The spectral gap from a supersymmetric partner

(a) On the line let W = 2x³ + (1/2)x|x| − 3x/2 and H₋ = −d²/dx² + W² − W′. Bound the gap Δ above its ground state.
(b) As in (a), with W = 3x³ + (1/2)x|x| − 3x/2.

Bounds are rounded outwards (lower ones down, upper ones up). Percentages come from the rounded numbers as printed.

(a) With Q = d/dx + W, H₋ = Q†Q annihilates the normalizable exp(−∫W). QQ† has the same spectrum without that zero, so Δ is the lowest level of H = QQ† = −d²/dx² + V, with V = W² + W′. V and its ground state are even, so only x > 0 is written. For x > 0, V = 4x⁶ + 2x⁵ − 23x⁴/4 − 3x³/2 + 33x²/4 + x − 3/2.

The Bakry–Émery bound Δ ≥ inf 2W′ says nothing, as 2W′ = 12x² + 2x − 3 gets down to about −3.0.

For real w(x), integrating ‖ψ′ + wψ‖² by parts gives H = A†A + U, with A = d/dx + w and U = V + w′ − w² (w(0) = 0 leaves no boundary term). As A†A ≥ 0, Δ ≥ inf U, and a number lies under U if the difference can be written with no negative term.

With w = ax, U = 4x⁶ + 2x⁵ − 23x⁴/4 − 3x³/2 + (33/4 − a²)x² + x + a − 3/2, and inf U is largest near a = 2.70. For w = 8x/3,
  w′ = 8/3 and w² = 64x²/9
  U = 4x⁶ + 2x⁵ − 23x⁴/4 − 3x³/2 + 41x²/36 + x + 7/6
  U − 7/6 = 4x⁶ + 2x⁵ − 23x⁴/4 − 3x³/2 + 41x²/36 + x = x²(x − 4/5)²(4x² + 42x/5 + 513/100) + (333/250)x(x − 5/6)² + 1703x²/22500 + 3x/40 ≥ 0
so Δ ≥ 7/6 > 1.166.

With w = bx² + ax, U = 4x⁶ + 2x⁵ − (b² + 23/4)x⁴ − (2ab + 3/2)x³ + (33/4 − a²)x² + (2b + 1)x + a − 3/2, and inf U is largest near a = 2.80 and b = −0.481. For w = 14x/5 − 3x²/5,
  w′ = 14/5 − 6x/5 and w² = 9x⁴/25 − 84x³/25 + 196x²/25
  U = 4x⁶ + 2x⁵ − 611x⁴/100 + 93x³/50 + 41x²/100 − x/5 + 13/10
  U − 63/50 = (1/4)(x − 2/5)² + x²(x − 3/5)²(4x² + 34x/5 + 2791/6700) + (324/1675)x²(x − 41/180)² ≥ 0
so Δ ≥ 63/50 = 1.26.

No orthogonality is needed for an upper bound on the partner. The state ψ = e^(−a²x²/2) has ⟨xⁿ⁺²⟩/⟨xⁿ⟩ = (n + 1)/(2a²) and ⟨x⟩ = 1/(√π·a), and kinetic energy a²/2. So ⟨H⟩ = a²/2 + 15/(2a⁶) + 4/(√π·a⁵) − 69/(16a⁴) − 3/(2√π·a³) + 33/(8a²) + 1/(√π·a) − 3/2, which has a minimum near a = 1.74, and a = 7/4 gives Δ ≤ 49/32 + 30720/117649 + 4096/(16807√π) − 1104/2401 − 96/(343√π) + 66/49 + 4/(7√π) − 3/2 < 1.482.

So 1.260 ≤ Δ ≤ 1.482, a gap of 15% of Δ itself. Numerically (uncertified) Δ ≈ 1.4626. On the same scale the lower bounds 1.166 and 1.260 miss it by 20% and 14%, and the upper by 1.3%.

(b) For x > 0, V = 9x⁶ + 3x⁵ − 35x⁴/4 − 3x³/2 + 45x²/4 + x − 3/2.

The Bakry–Émery bound Δ ≥ inf 2W′ says nothing, as 2W′ = 18x² + 2x − 3 gets down to about −3.0.

With w = ax, U = 9x⁶ + 3x⁵ − 35x⁴/4 − 3x³/2 + (45/4 − a²)x² + x + a − 3/2, and inf U is largest near a = 3.24. For w = 97x/30,
  w′ = 97/30 and w² = 9409x²/900
  U = 9x⁶ + 3x⁵ − 35x⁴/4 − 3x³/2 + 179x²/225 + x + 26/15
  U − 26/15 = x(x − 2/3)²(9x³ + 15x² + 29x/4 + 1/2) + x(x − 22/25)² + 19x/5625 ≥ 0
so Δ ≥ 26/15 > 1.733.

With w = kx³ + bx² + ax, U = (9 − k²)x⁶ + (3 − 2bk)x⁵ − (2ak + b² + 35/4)x⁴ − (2ab + 3/2)x³ + (−a² + 3k + 45/4)x² + (2b + 1)x + a − 3/2, and inf U is largest near a = 3.57, b = −1.25 and k = 1.52. For w = 17x³/12 − 13x²/12 + 7x/2,
  w′ = 17x²/4 − 13x/6 + 7/2 and w² = 289x⁶/144 − 221x⁵/72 + 1597x⁴/144 − 91x³/12 + 49x²/4
  U = 1007x⁶/144 + 437x⁵/72 − 2857x⁴/144 + 73x³/12 + 13x²/4 − 7x/6 + 2
  U − 19/10 = (x − 3/4)²[(x − 1/6)²(1007x²/144 + 5751x/320 + 32/5) + 7933x³/8640 + 47801x²/103680] + 4087x²/184320 + 393x/20480 ≥ 0
so Δ ≥ 19/10 = 1.9.

The state ψ = e^(−a²x²/2) has ⟨xⁿ⁺²⟩/⟨xⁿ⟩ = (n + 1)/(2a²) and ⟨x⟩ = 1/(√π·a), and kinetic energy a²/2. So ⟨H⟩ = a²/2 + 135/(8a⁶) + 6/(√π·a⁵) − 105/(16a⁴) − 3/(2√π·a³) + 45/(8a²) + 1/(√π·a) − 3/2, which has a minimum near a = 1.92, and a = 2 gives Δ ≤ 2 + 135/512 + 3/(16√π) − 105/256 − 3/(16√π) + 45/32 + 1/(2√π) − 3/2 < 2.042.

So 1.900 ≤ Δ ≤ 2.042, a gap of 7.1% of Δ itself. Numerically (uncertified) Δ ≈ 2.0012. On the same scale the lower bounds 1.733 and 1.900 miss it by 13% and 5.1%, and the upper by 2.0%.